Sobolev-type inequalities for a linear-plus-cubic potential in three dimensions

(a) A particle in three dimensions has H = −∇² + V with V = r³/4 + 9r (ħ²/2m = 1). E₀ is its lowest energy. Bound E₀ from below by integrals over the classically allowed region.
(b) As in (a), with V = r³ + 9r.
(c) As in (a), with V = 9r³ + 9r.

Bounds are rounded outwards (lower ones down, upper ones up), and integrals are rounded up. Gaps and percentages come from the rounded numbers as printed.

(a) The ground state has no node, so work among radial states. Here ∇²ψ = ψ″ + 2ψ′/r, with weight r².

On the line, a well −v binds with energy at most κ², where κ^(2p − 1) = Cₚ∫vᵖ, C₁ = 1/2, C₂ = 3/16 and C₃ = 5/36 (Keller's sharp form of Sobolev's inequality). In the variable ln r, H ≥ μ says that the well r²(μ − V) binds with κ ≤ 1/2. V increases, so for μ = V(R) it is enough that Cₚ∫r^(2p − 1)(μ − V)ᵖ dr over (0, R) is at most (1/2)^(2p − 1).

With r = Rs, μ − V = a(1 − s³) + b(1 − s), where a = R³/4 and b = 9R. Let Iₚ = ∫r^(2p − 1)(μ − V)ᵖ over (0, R).

I₁ = R²(3a/10 + b/6) = 3R⁵/40 + 3R³/2. At R = 0.85, with each term rounded up, that is at most 0.0333 + 0.9212 = 0.9545, within the allowed 1, so E₀ ≥ (1/4)·0.85³ + 9·0.85 > 7.803.

I₂ = R⁴(9a²/140 + 9ab/140 + b²/60) = 9R¹⁰/2240 + 81R⁸/560 + 27R⁶/20. At R = 0.85, with each term rounded up, that is at most 0.0008 + 0.0395 + 0.5092 = 0.5495, within the allowed 2/3, so E₀ ≥ (1/4)·0.85³ + 9·0.85 > 7.803.

I₃ = R⁶(a³/60 + 131a²b/5460 + 109ab²/9240 + b³/504) = R¹⁵/3840 + 393R¹³/29120 + 2943R¹¹/12320 + 81R⁹/56. At R = 0.8, with each term rounded up, that is at most 0.0001 + 0.0008 + 0.0206 + 0.1942 = 0.2157, within the allowed 9/40, so E₀ ≥ (1/4)·0.8³ + 9·0.8 = 916/125 = 7.328.

Upper bound. The mean energy of any trial state is at least E₀. The state ψ = e^(−a²r²/2) has ⟨rⁿ⁺²⟩/⟨rⁿ⟩ = (n + 3)/(2a²) and ⟨r⟩ = 2/(√π·a), and kinetic energy 3a²/2. So ⟨H⟩ = 3a²/2 + 1/(√π·a³) + 18/(√π·a), which has a minimum near a = 1.54, and a = 3/2 gives E₀ ≤ 27/8 + 8/(27√π) + 12/√π < 10.313.

So 7.803 ≤ E₀ ≤ 10.313, a gap of 24% of the zero-point energy. Numerically (uncertified) E₀ ≈ 10.2837. On the same scale the lower bounds 7.803, 7.803 and 7.328 miss it by 24%, 24% and 29%, and the upper by 0.28%.

(b) With r = Rs, μ − V = a(1 − s³) + b(1 − s), where a = R³ and b = 9R.

I₁ = R²(3a/10 + b/6) = 3R⁵/10 + 3R³/2. At R = 0.83, with each term rounded up, that is at most 0.1182 + 0.8577 = 0.9759, within the allowed 1, so E₀ ≥ 0.83³ + 9·0.83 > 8.041.

I₂ = R⁴(9a²/140 + 9ab/140 + b²/60) = 9R¹⁰/140 + 81R⁸/140 + 27R⁶/20. At R = 0.84, with each term rounded up, that is at most 0.0113 + 0.1435 + 0.4743 = 0.6291, within the allowed 2/3, so E₀ ≥ 0.84³ + 9·0.84 > 8.152.

I₃ = R⁶(a³/60 + 131a²b/5460 + 109ab²/9240 + b³/504) = R¹⁵/60 + 393R¹³/1820 + 2943R¹¹/3080 + 81R⁹/56. At R = 0.75, with each term rounded up, that is at most 0.0003 + 0.0052 + 0.0404 + 0.1087 = 0.1546, within the allowed 9/40, so E₀ ≥ 0.75³ + 9·0.75 = 459/64 > 7.171.

Upper bound. The state ψ = e^(−a²r²/2) has ⟨rⁿ⁺²⟩/⟨rⁿ⟩ = (n + 3)/(2a²) and ⟨r⟩ = 2/(√π·a), and kinetic energy 3a²/2. So ⟨H⟩ = 3a²/2 + 4/(√π·a³) + 18/(√π·a), which has a minimum near a = 1.62, and a = 5/3 gives E₀ ≤ 25/6 + 108/(125√π) + 54/(5√π) < 10.748.

So 8.152 ≤ E₀ ≤ 10.748, a gap of 24% of the zero-point energy. Numerically (uncertified) E₀ ≈ 10.7241. On the same scale the lower bounds 8.041, 8.152 and 7.171 miss it by 25%, 24% and 33%, and the upper by 0.22%.

(c) With r = Rs, μ − V = a(1 − s³) + b(1 − s), where a = 9R³ and b = 9R.

I₁ = R²(3a/10 + b/6) = 27R⁵/10 + 3R³/2. At R = 0.7, with each term rounded up, that is at most 0.4538 + 0.5145 = 0.9683, within the allowed 1, so E₀ ≥ 9·0.7³ + 9·0.7 = 9387/1000 = 9.387.

I₂ = R⁴(9a²/140 + 9ab/140 + b²/60) = 729R¹⁰/140 + 729R⁸/140 + 27R⁶/20. At R = 0.7, with each term rounded up, that is at most 0.1471 + 0.3002 + 0.1589 = 0.6062, within the allowed 2/3, so E₀ ≥ 9·0.7³ + 9·0.7 = 9387/1000 = 9.387.

I₃ = R⁶(a³/60 + 131a²b/5460 + 109ab²/9240 + b³/504) = 243R¹⁵/20 + 31833R¹³/1820 + 26487R¹¹/3080 + 81R⁹/56. At R = 0.65, with each term rounded up, that is at most 0.019 + 0.0647 + 0.0753 + 0.03 = 0.189, within the allowed 9/40, so E₀ ≥ 9·0.65³ + 9·0.65 = 66573/8000 > 8.321.

Upper bound. The state ψ = e^(−a²r²/2) has ⟨rⁿ⁺²⟩/⟨rⁿ⟩ = (n + 3)/(2a²) and ⟨r⟩ = 2/(√π·a), and kinetic energy 3a²/2. So ⟨H⟩ = 3a²/2 + 36/(√π·a³) + 18/(√π·a), which has a minimum near a = 2.03, and a = 2 gives E₀ ≤ 6 + 9/(2√π) + 9/√π = 6 + 27/(2√π) < 13.617.

So 9.387 ≤ E₀ ≤ 13.617, a gap of 31% of the zero-point energy. Numerically (uncertified) E₀ ≈ 13.6102. On the same scale the lower bounds 9.387, 9.387 and 8.321 miss it by 31%, 31% and 39%, and the upper by 0.050%.